Cutting a C₂₄H₁₈ cation with four hexagons into fragments: lower bounds in the Hubbard model

The neutral parent is C₂₄H₁₈, with the SMILES C(C1=CC=CC=C1)=C1C=C2C=CC=CC2=CC1=CC1=CC=CC=C1. Its 24 carbons, numbered in that order, have one π orbital each, and the 27 bonds are 1–2–…–7, 8–9–…–24, 1–8, 2–7, 8–17, 10–15 and 19–24. The Hamiltonian is H = −t Σ hᵢⱼ + U Σ nᵢ↑nᵢ↓, where hᵢⱼ = Σσ (c†ᵢσ cⱼσ + h.c.) hops along a bond. Here t = 1 and U = 6, so energies are in units of t.

We bound E₀, the lowest energy of this finite lattice model with 23 π electrons, using interacting pieces of at most six atoms.

Bounds are rounded outwards (lower ones down, upper ones up, after a tiny safety margin that can shift even round values). Gaps and percentages come from the printed numbers.

From above, the best determinant found gives −9.569 and a matrix-product state of bond dimension 300 gives E₀ ≤ −12.742, with a hopping energy of −21.5. For a lower bound, put xᵢ = nᵢ − 1 and qᵢ = xᵢ²/2. Since Σxᵢ = −1, the on-site terms equal 6Σqᵢ − 3, and any multiple μ(Σxᵢ + 1) can be subtracted. If H is cut into pieces, E₀ is at least the sum of their lowest eigenvalues, each taken over all electron numbers N and spins S (Anderson's bound).

Start with the bonds. Each term is shared equally among those of the 27 pieces that contain it. Here μ = −3. Like pieces share a row.

piece | how many | N, S | energy ≥
−h₁₂ + 3q₁ + 2q₂ + (3/2)x₁ + x₂ | 14 | 2, 0 | −1.1249
−h₃₄ + 3(q₃ + q₄) + (3/2)(x₃ + x₄) | 11 | 1, 1/2 or 2, 0 | −1.0001
−h₈,₁₇ + 2(q₈ + q₁₇) + x₈ + x₁₇ | 2 | 2, 0 | −1.2361

So E₀ ≥ −14×1.1249 − 11×1.0001 − 2×1.2361 = −29.2219. The pieces' ground states disagree: ⟨q₈⟩ is 0.122 in {1, 8} but 0.138 in {8, 17} (the symmetry-averaged trial state has 0.112). Moving a little of a term to the piece where it contributes the higher energy raises the sum.

The next table tunes the shares, then adds a free-electron piece that spans the whole graph (its minimum is −Σ|one-electron levels|), and then lets overlapping pieces trade terms Sᵢ·Sⱼ, xᵢxⱼ and longer hops that cancel in the sum. Each entry has its own tuned μ. A linking piece is a bond that those rings miss, with its neighbours if that makes at most six.

pieces | how many | atoms in each | equal | tuned | free piece | trades | gap/hopping energy | seconds
bonds | 27 | 2 | −29.23 | −29.13 | −25.21 | −25.21 | 58% | 2.6
stars (an atom and its neighbours) | 24 | 3–4 | −18.24 | −16.31 | −16.31 | −16.12 | 16% | 4.7
connected triples | 36 | 3 | −19.67 | −18.21 | −18.21 | −18.14 | 25% | 6.3
hexagons with linking pieces | 8 | 5–6 | −15.86 | −14.77 | −14.77 | −14.59 | 8.6% | 21
connected sets of four | 53 | 4 | −18.94 | −15.70 | −15.70 | −15.31 | 12% | 37
bonds with all their neighbours | 27 | 4–6 | −17.49 | −15.14 | −15.14 | −14.83 | 9.7% | 48

For the hexagons with linking pieces, the three steps remove 35%, 0% and 6% of the equal shares' gap.

Here is a whole certificate on the hexagons with linking pieces, with the shares from the column “tuned” rounded. Here μ = −1.6, which leaves a constant of −1.4. Copies are images under the symmetries of H. A piece's slack is its mean in the symmetry-averaged trial state less its bound.

piece | copies | N, S | energy ≥ | slack
−0.8h₁₂ − 0.3h₁₈ − 0.4(h₂₃ + h₂₇) + 3.3q₁ + 3.7q₂ + 0.8(q₃ + q₇) + 0.6q₈ + 0.9x₁ + 0.7x₂ + 0.2(x₃ + x₇) + 0.3x₈ | 2 | 4, 1 | −0.989 | 0.236
−0.2h₁₂ − 0.7h₁₈ − 0.4(h₈₉ + h₈,₁₇) + 2.7q₁ + 0.4q₂ + 3.4q₈ + 0.5(q₉ + q₁₇) + 0.7(x₁ + x₈) + 0.2x₂ + 0.1(x₉ + x₁₇) | 2 | 4, 1 | −0.916 | 0.220
−0.6(h₂₃ + h₂₇) − (h₃₄ + h₄₅ + h₅₆ + h₆₇) + 1.9q₂ + 5.2(q₃ + q₇) + 6(q₄ + q₅ + q₆) + 0.7x₂ + 1.4(x₃ + x₇) + 1.6(x₄ + x₅ + x₆) | 2 | 6, 0 | −2.392 | 0.114
−0.6(h₈₉ + h₁₆,₁₇) − 0.2h₈,₁₇ − (h₉,₁₀ + h₁₅,₁₆) − 0.5h₁₀,₁₅ + 1.5(q₈ + q₁₇) + 5.5(q₉ + q₁₆) + 3.3(q₁₀ + q₁₅) + 0.5(x₈ + x₁₇) + 1.5(x₉ + x₁₆) + 0.6(x₁₀ + x₁₅) | 1 | 6, 0 | −2.113 | 0.573
−(h₁₀,₁₁ + h₁₁,₁₂ + h₁₂,₁₃ + h₁₃,₁₄ + h₁₄,₁₅) − 0.5h₁₀,₁₅ + 2.7(q₁₀ + q₁₅) + 6(q₁₁ + q₁₂ + q₁₃ + q₁₄) + x₁₀ + x₁₅ + 1.6(x₁₁ + x₁₂ + x₁₃ + x₁₄) | 1 | 6, 0 | −2.799 | 0.449

So E₀ ≥ −1.4 − 2×0.989 − 2×0.916 − 2×2.392 − 2.113 − 2.799 = −14.906. The slacks of all copies add up to 2.162, which is this certificate's gap up to rounding, and 27% of that lies in the piece on {8, 9, 10, 15, 16, 17}. The best entry in the table of all the cuts gives −14.59 ≤ E₀ ≤ −12.742.